Symmetry sectors of the t–J model on a bow tie

The bonds ⟨ij⟩ are 1–2, 1–3, 2–3, 3–4, 3–5, 4–5. N electrons, at most one to a site, hop with amplitude −t and interact by Σ J(Sᵢ·Sⱼ − nᵢnⱼ/4). Enclose the lowest eigenvalue E₀, and find its symmetry, for
  (a) N = 4; t = −1; J = 1
  (b) N = 4; t = 1; J = 2

Bounds are rounded outwards (lower ones down, upper ones up), and the distance from E₀ to the levels of any other sector is rounded down.

(a) Label an empty site 0, and order the creation operators by site, ↑ before ↓. A symmetry relabels them, and reordering gives a sign. Take Sᶻ = 0, which every multiplet has. Split the 30 states by their signs under the site swap (1 2)(4 5), the site swap (1 4)(2 5) and ↑ ↔ ↓. In a sector, the amplitudes of a few configurations fix the rest, and each row below gives Hψ at one of them.

Sector (+ + +), on ↑↑↓↓0, ↑↑0↓↓, ↑↓↑↓0, ↑↓↑0↓, ↑↓0↑↓, ↑↓0↓↑: [[−2, −1, 1/2, −1/2, 0, 0], [−4, 0, 0, 0, 0, 0], [1/2, 0, −3/2, 0, 0, −1], [−1/2, 0, 0, −3/2, 1, 0], [0, 0, 0, 4, −1, 1], [0, 0, −4, 0, 1, −1]]. Its characteristic polynomial is x⁶ + 7x⁵ + (23/4)x⁴ − (147/4)x³ − (55/2)x² + 70x − 16 = (x² + x − 4)(x² + (5/2)x − 4)(x² + (7/2)x − 1). The factor x² + (7/2)x − 1 first vanishes at −7/4 − √65/4 ≈ −3.77, x² + (5/2)x − 4 first vanishes at −5/4 − √89/4 ≈ −3.61 and x² + x − 4 first vanishes at −1/2 − √17/2 ≈ −2.56. The lowest root is −7/4 − √65/4 ≈ −3.7656.

Sector (+ + −), on ↑↑↓↓0, ↑↓↑↓0, ↑↓↑0↓: [[−2, 1/2, −1/2], [1/2, −3/2, 1], [−1/2, 1, −3/2]]. Each diagonal entry, less the sizes of the rest of its row, gives the start of a Gershgorin disc: −3, −3, −3. So no level is below −3.

Sector (+ − +), on ↑↑↓↓0, ↑↓↑↓0, ↑↓↑0↓: [[−2, 1/2, −1/2], [1/2, −3/2, 0], [−1/2, 0, −3/2]]. Gershgorin's discs start at −3, −2, −2. So no level is below −3.

Sector (+ − −), on ↑↑↓↓0, ↑↑0↓↓, ↑↓↑↓0, ↑↓↑0↓: [[−2, −1, 1/2, −1/2], [−4, 0, 0, 0], [1/2, 0, −3/2, 1], [−1/2, 0, 1, −3/2]]. Its polynomial is x⁴ + 5x³ + (11/4)x² − (39/4)x − 5 = (x + 1/2)(x³ + (9/2)x² + (1/2)x − 10). At x = −3.59 − u, x³ + (9/2)x² + (1/2)x − 10 is −(u³ + 6.27u² + 6.8543u + 0.0668…), which has no zero for u ≥ 0, and at x = −3.58 it has the other sign, about 0.0011. The factor x + 1/2 vanishes at −1/2 = −0.5. So the lowest root lies between −3.59 and −3.58.

Sector (− + +), on ↑↑↓↓0, ↑↓↑↓0, ↑↓↑0↓: [[0, 1/2, 1/2], [1/2, −3/2, 2], [1/2, 2, −3/2]]. Its polynomial is x³ + 3x² − (9/4)x − 7/4 = (x − 1)(x + 1/2)(x + 7/2). The lowest root is −7/2 = −3.5.

Sector (− + −), on ↑↑↓↓0, ↑↓↑↓0, ↑↓↑0↓, ↑↓0↑↓: [[0, 1/2, 1/2, 0], [1/2, −3/2, 1, 0], [1/2, 1, −3/2, 1], [0, 0, 4, −1]]. Its polynomial is x⁴ + 4x³ − (1/4)x² − (13/2)x − 1/4. At x = −3.57 − u, it is u⁴ + 10.28u³ + 33.3794u² + 33.77…u + 0.204…, and at x = −3.56 it is about −0.13. So the lowest root lies between −3.57 and −3.56.

Sector (− − +), on ↑↑↓↓0, ↑↓↑↓0, ↑↓↑0↓: [[0, 1/2, 1/2], [1/2, −3/2, 2], [1/2, 2, −3/2]]. Its polynomial is that of (− + +).

Sector (− − −), on ↑↑↓↓0, ↑↓↑↓0, ↑↓↑0↓, ↑↓0↓↑: [[0, 1/2, 1/2, 0], [1/2, −3/2, 1, −1], [1/2, 1, −3/2, 0], [0, −4, 0, −1]]. Its polynomial is that of (− + −).

So E₀ = −7/4 − √65/4 ≈ −3.7656, in sector (+ + +). Every level of the other sectors is at least 0.17 higher. Under ↑ ↔ ↓, total spin S has the sign (−1)^(N/2 − S). The spin is even.

(b) Split the 30 states by their signs under the site swap (1 2)(4 5), the site swap (1 4)(2 5) and ↑ ↔ ↓.

Sector (+ + +), on ↑↑↓↓0, ↑↑0↓↓, ↑↓↑↓0, ↑↓↑0↓, ↑↓0↑↓, ↑↓0↓↑: [[−1, 1, 1, −1, 0, 0], [4, 0, 0, 0, 0, 0], [1, 0, −3, −3, 0, 1], [−1, 0, −3, −3, −1, 0], [0, 0, 0, −4, −2, 2], [0, 0, 4, 0, 2, −2]]. Its polynomial is x⁶ + 11x⁵ + 20x⁴ − 84x³ − 224x² + 80x + 320 = (x² − x − 4)(x² + 2x − 4)(x² + 10x + 20). The factor x² + 10x + 20 first vanishes at −5 − √5 ≈ −7.24, x² + 2x − 4 first vanishes at −1 − √5 ≈ −3.24 and x² − x − 4 first vanishes at 1/2 − √17/2 ≈ −1.56. The lowest root is −5 − √5 ≈ −7.2361.

Sector (+ + −), on ↑↑↓↓0, ↑↓↑↓0, ↑↓↑0↓: [[−1, 1, −1], [1, −3, −1], [−1, −1, −3]]. Gershgorin's discs start at −3, −5, −5. So no level is below −5.

Sector (+ − +), on ↑↑↓↓0, ↑↓↑↓0, ↑↓↑0↓: [[−1, 1, −1], [1, −3, −3], [−1, −3, −3]]. Gershgorin's discs start at −3, −7, −7. So no level is below −7.

Sector (+ − −), on ↑↑↓↓0, ↑↑0↓↓, ↑↓↑↓0, ↑↓↑0↓: [[−1, 1, 1, −1], [4, 0, 0, 0], [1, 0, −3, −1], [−1, 0, −1, −3]]. Gershgorin's discs start at −4, −4, −5, −5. So no level is below −5.

Sector (− + +), on ↑↑↓↓0, ↑↓↑↓0, ↑↓↑0↓: [[−3, 1, 1], [1, −3, 1], [1, 1, −3]]. Gershgorin's discs start at −5, −5, −5. So no level is below −5.

Sector (− + −), on ↑↑↓↓0, ↑↓↑↓0, ↑↓↑0↓, ↑↓0↑↓: [[−3, 1, 1, 0], [1, −3, −1, 0], [1, −1, −3, −1], [0, 0, −4, −2]]. Gershgorin's discs start at −5, −5, −6, −6. So no level is below −6.

Sector (− − +), on ↑↑↓↓0, ↑↓↑↓0, ↑↓↑0↓: [[−3, 1, 1], [1, −3, 1], [1, 1, −3]]. Gershgorin's discs start at −5, −5, −5. So no level is below −5.

Sector (− − −), on ↑↑↓↓0, ↑↓↑↓0, ↑↓↑0↓, ↑↓0↓↑: [[−3, 1, 1, 0], [1, −3, −1, 1], [1, −1, −3, 0], [0, 4, 0, −2]]. Gershgorin's discs start at −5, −6, −5, −6. So no level is below −6.

So E₀ = −5 − √5 ≈ −7.2361, in sector (+ + +). Every level of the other sectors is at least 0.23 higher. The spin is even.